Ising ring of seven spins with a mode that stretches three bonds

With Pauli matrices X, Y, Z, and no cut-off on the quanta, whose energy is the unit,
H = h + a†a + gV(a + a†), g = 0.8,
h = 0.5(X₁ + X₂ + X₃ + X₄ + X₅ + X₆ + X₇) + 0.5(Z₁Z₂ + Z₁Z₇ + Z₂Z₃ + Z₃Z₄ + Z₄Z₅ + Z₅Z₆ + Z₆Z₇),
V = Z₁Z₂ + Z₃Z₄ + Z₅Z₆.
Enclose the lowest energy E.

Bounds are rounded outwards (lower ones down, upper ones up). Gaps come from the printed numbers.

h has the lowest level −4.381. With |A|² = A†A, dropping |a + gV|² leaves h − 0.64V² ≥ −9.024, where
V² = 3 + 2(Z₁Z₂Z₃Z₄ + Z₁Z₂Z₅Z₆ + Z₃Z₄Z₅Z₆).
The bound ignores the commutators
C = [h, V] = −i(Y₁Z₂ + Z₁Y₂ + Y₃Z₄ + Z₃Y₄ + Y₅Z₆ + Z₅Y₆),
D = [V, C] = −2(X₁ + X₂ + X₃ + X₄ + X₅ + X₆),
C†C = 6 + 2(X₁X₂ + X₃X₄ + X₅X₆) + 2(Y₁Z₂Y₃Z₄ + Y₁Z₂Z₃Y₄ + Z₁Y₂Y₃Z₄ + Z₁Y₂Z₃Y₄ + Y₁Z₂Y₅Z₆ + Y₁Z₂Z₅Y₆ + Z₁Y₂Y₅Z₆ + Z₁Y₂Z₅Y₆ + Y₃Z₄Y₅Z₆ + Y₃Z₄Z₅Y₆ + Z₃Y₄Y₅Z₆ + Z₃Y₄Z₅Y₆).

Eigenstates have ⟨[H, Va]⟩ = ⟨(C − V)a − gV²⟩ = 0. Adding cg times this and its adjoint turns the square into |a + g(1 − c)V − gcC|², and leaves h − g²[(1 + c²)V² − c(1 − c)D + c²C†C]. Its lowest level, a lower bound on E for any c, is at least −8.998 at c = 0.02, −8.990 at 0.03, −8.981 at 0.05, −9.008 at 0.1 and −9.100 at 0.15 (near the best of eleven values tried, 0.1 s in all). For c = 0.05 the operator is
h − 0.6416V² + 0.0304D − 0.0016C†C = −1.9344 + 0.4392(X₁ + X₂ + X₃ + X₄ + X₅ + X₆) + 0.5X₇ − 0.0032(X₁X₂ + X₃X₄ + X₅X₆) + 0.5(Z₁Z₂ + Z₁Z₇ + Z₂Z₃ + Z₃Z₄ + Z₄Z₅ + Z₅Z₆ + Z₆Z₇) − 0.0032(Y₁Z₂Y₃Z₄ + Y₁Z₂Z₃Y₄ + Z₁Y₂Y₃Z₄ + Z₁Y₂Z₃Y₄ + Y₁Z₂Y₅Z₆ + Y₁Z₂Z₅Y₆ + Z₁Y₂Y₅Z₆ + Z₁Y₂Z₅Y₆ + Y₃Z₄Y₅Z₆ + Y₃Z₄Z₅Y₆ + Z₃Y₄Y₅Z₆ + Z₃Y₄Z₅Y₆) − 1.2832(Z₁Z₂Z₃Z₄ + Z₁Z₂Z₅Z₆ + Z₃Z₄Z₅Z₆).

The adiabatic bound works with the coordinate q = (a + a†)/2 instead. The zero-point energy of an oscillator of frequency κ gives a†a ≥ (1 − κ²)q² − (1 − κ)/2, and what is left can be minimized at each q. The lowest level of h + 1.6qV is concave in q, so it lies above its chords, and its slope is at most 4.8 in size. At q = −2.8, −2.4, …, 2.8 it is at least −14.231, −12.341, −10.463, −8.606, −6.796, −5.111, −4.023, −4.382, −5.649, −7.299, −9.089, −10.936, −12.81, −14.698, −16.594. With κ = 0.05 the worst piece is −3.37 − 4.72q + 0.9975q² − 0.475, at q ≈ 2.366, so E ≥ −9.429. A finer and wider grid gives −9.428 at κ = 0.05, and a coherent state at q = 2.4 gives E ≤ −8.937.

Ritz gives −5.611 with 1 quantum, −6.557 with 2, −7.744 with 4, −8.710 with 8 and −8.94403 with 16. From below, E ≥ x if every 128×128 pivot Fₙ = h + n − x − (n + 1)g²VFₙ₊₁⁻¹V is positive, where a completed square shows Fₙ ≥ n/2 for large n. With that and Ritz at 44 quanta, E is in [−8.9446582, −8.9446581] (0.8 s). Relative to the shift from h's level (≈ 4.56) the gaps are 1.7% (square), 0.80% (commutator) and 11% (adiabatic).

uncertified means | h | V² | D | C†C
lowest level at c = 0 | −3.51 | 8.61 | 2.49 | 7.55
at c = 0.05 | −3.43 | 8.73 | 2.03 | 7.31
Ritz state, with ⟨a†a⟩ ≈ 5.6 | −3.36 | 8.81 | 1.64 | 7.36

As g varies, with the lower bounds on the left:
g | square | commutator (c) | adiabatic (κ) | E | coherent state
0.2 | −4.562 | −4.529 (0.2) | −4.755 (0.65) | [−4.507, −4.506] | −4.481
0.4 | −5.232 | −5.146 (0.15) | −5.481 (0.2) | [−5.084, −5.083] | −5.038
0.6 | −6.685 | −6.615 (0.1) | −7.023 (0.1) | [−6.560, −6.559] | −6.542
0.8 | −9.024 | −8.981 (0.05) | −9.428 (0.05) | [−8.945, −8.944] | −8.937
1.2 | −16.083 | −16.063 (0.03) | −16.543 (0) | [−16.045, −16.044] | −16.034
1.6 | −26.111 | −26.101 (0.02) | −26.588 (0) | [−26.088, −26.087] | −26.085